The Ising ferromagnet in a field on the edge-decorated honeycomb lattice, from its Lee–Yang zeros

The infinite edge-decorated honeycomb lattice has sites A to E in each cell (r₁,r₂). The bonds are A–B, A–C, A–E(0,−1), B–D(−1,0), C–D, D–E and their translates, where a bare letter means cell 0. Relative to all spins up, each bond of unlike spins has weight u = e^(−2βJ) = 1/4, and each down spin z = e^(−2βh) = 1/3. Bound p = lim (ln Z)/N per site.

Bounds, including that on the zeros' angle, are rounded outwards (lower ones down, upper ones up). Gaps come from the printed numbers.

By Lee and Yang all zeros lie at z = e^(iθ), so p is the mean of g(x) = ½ ln(4/9 + (1/3)x) over x = 2 − 2cos θ in [0, 4], and g's derivatives alternate in sign. The cluster expansion p = Σ bₖzᵏ gives cₖ = ⟨cos kθ⟩ = −k bₖ, and then ⟨x⟩ = 2 − 2c₁, ⟨x²⟩ = 6 − 8c₁ + 2c₂, and so on.

A cell has three sites of coordination 2 and two sites of coordination 3, six bonds, no triangles and no four-rings. Expanding the density of down spins on Weitz's tree of self-avoiding walks gives, per cell of five sites:
5b₁ = 3u² + 2u³, so c₁ = −7/160
5b₂ = 6u³ − (3/2)u⁴ − 6u⁵ − u⁶, so c₂ = −67/2048
5b₃ = 6u³ + 3u⁴ − 18u⁵ − 11u⁶ + 12u⁷ + 9u⁸ + (2/3)u⁹, so c₃ ≈ −0.05165
5b₄ = 2u³ + 12u⁴ − 18u⁵ − 57u⁶ + 30u⁷ + (333/4)u⁸ − 2u⁹ − 39u¹⁰ − 12u¹¹ − (1/2)u¹², so c₄ ≈ −0.03975
5b₅ = 18u⁴ − 128u⁶ − 30u⁷ + 315u⁸ + 138u⁹ − (1572/5)u¹⁰ − 198u¹¹ + 95u¹² + 90u¹³ + 15u¹⁴ + (2/5)u¹⁵, so c₅ ≈ −0.04222
5b₆ = 12u⁴ + 30u⁵ − 147u⁶ − 288u⁷ + (1149/2)u⁸ + 1022u⁹ − 903u¹⁰ − 1722u¹¹ + (899/2)u¹² + 1380u¹³ + 186u¹⁴ − 404u¹⁵ − (345/2)u¹⁶ − 18u¹⁷ − (1/3)u¹⁸, so c₆ ≈ −0.04097
The next cₖ are about −0.0350, −0.0361, −0.0310, −0.0293, −0.0271, −0.0239, −0.0236, −0.0220.

For k = 0, 1, …, the moments mₖ = ⟨xᵏ⟩ begin 1, 167/80, 32177/5120, 6888887/327680, then about 73.8148, 266.461. The means of (4 − x)xᵏ begin 153/80, 2115/1024, 269685/65536, then about 10.2780, 28.7982. These means, and the rules and series below, use the unrounded cₖ.

A Gauss, Radau or Lobatto rule replaces the spectrum by a few weighted nodes with the same moments up to order K, fixing none, one or both ends of x's range as nodes. The others are the roots of a polynomial that is orthogonal under the weight which vanishes at those ends. The rule integrates a Hermite interpolant of g, whose remainder has one sign, so rules with a node at 0 give lower bounds and the others upper bounds.
K = 1: Lobatto gives (153/320) g(0) + (167/320) g(4) ≈ −0.194 + 0.150, so p ≥ −0.044.
   Gauss gives g(167/80), so p ≤ 0.066.
K = 2: Radau gives 0.3066 g(0) + 0.6934 g(3.011) ≈ −0.124 + 0.128, so p ≥ 0.004.
   Radau gives 0.6550 g(1.080) + (609/1765) g(4) ≈ −0.071 + 0.099, so p ≤ 0.028.
K = 3: Lobatto gives 0.21896 g(0) + 0.51636 g(1.992) + (888/3355) g(4) ≈ −0.0888 + 0.0266 + 0.0761, so p ≥ 0.0139.
   Gauss, from the roots of 12992x² − 53293x + 29600, gives 0.48685 g(0.66238) + 0.51315 g(3.4396) ≈ −0.09922 + 0.11914, so p ≤ 0.0200.
K = 4: Radau, from the roots of 2424832x² − 12132928x + 12106575, gives 0.1667 g(0) + 0.41544 g(1.3765) + 0.4179 g(3.627) ≈ −0.06759 − 0.02113 + 0.10507, so p ≥ 0.0163.
   Radau, from the roots of 221184x² − 684736x + 263575, gives 0.3843 g(0.4505) + 0.40489 g(2.6453) + 0.21083 g(4) ≈ −0.0999 + 0.0572 + 0.0607, so p ≤ 0.0180.
K = 5: Lobatto, from the roots of 5398016x² − 21600264x + 16173625, gives 0.13187 g(0) + 0.34774 g(0.99735) + 0.34231 g(3.0042) + 0.17808 g(4) ≈ −0.05347 − 0.04389 + 0.06310 + 0.05123, so p ≥ 0.01697.
   Gauss, from the roots of 3401728x³ − 20759136x² + 32317996x − 8516825, gives 0.31555 g(0.32951) + 0.3376 g(2.030) + 0.34681 g(3.7431) ≈ −0.09310 + 0.01930 + 0.09121, so p ≤ 0.01741.

Gaps are relative to the last row's midpoint, p ≈ 0.0172, and some odd K are skipped.
K | p ≥ | p ≤ | gap/p
6 | 0.01714 | 0.01727 | 0.76%
7 | 0.017188 | 0.017225 | 0.22%
8 | 0.017202 | 0.017214 | 0.070%
10 | 0.01720793 | 0.01720888 | 0.0055%
12 | 0.017208402 | 0.017208491 | 0.00052%
14 | 0.0172084464 | 0.0172084549 | 4.9×10⁻⁵%
These rules and 14 exact moments took 0.1 s. Up to K = 1 the lower rules don't beat the trivial p ≥ 0. The cluster expansion begins with about 0.01458 + 0.001817 + 0.0006376 + 0.0001227 ≈ 0.01716. Over a range of z, until the bounds grow wide, K = 8 gives:
z | p ≥ | p ≤
1/10 | 0.004556 | 0.004557
1/4 | 0.012277 | 0.012279
1/3 | 0.017202 | 0.017214
1/2 | 0.02895 | 0.02935

The magnetization is M = ⟨(8/9)/(4/9 + (1/3)x)⟩. That function's derivatives have the opposite signs, so the K = 14 rules swap sides and give 0.95824863 ≤ M ≤ 0.95824889. The lowest node of the upper rule for p, x = 0.0763, proves that zeros come within 0.278 radians of z = 1.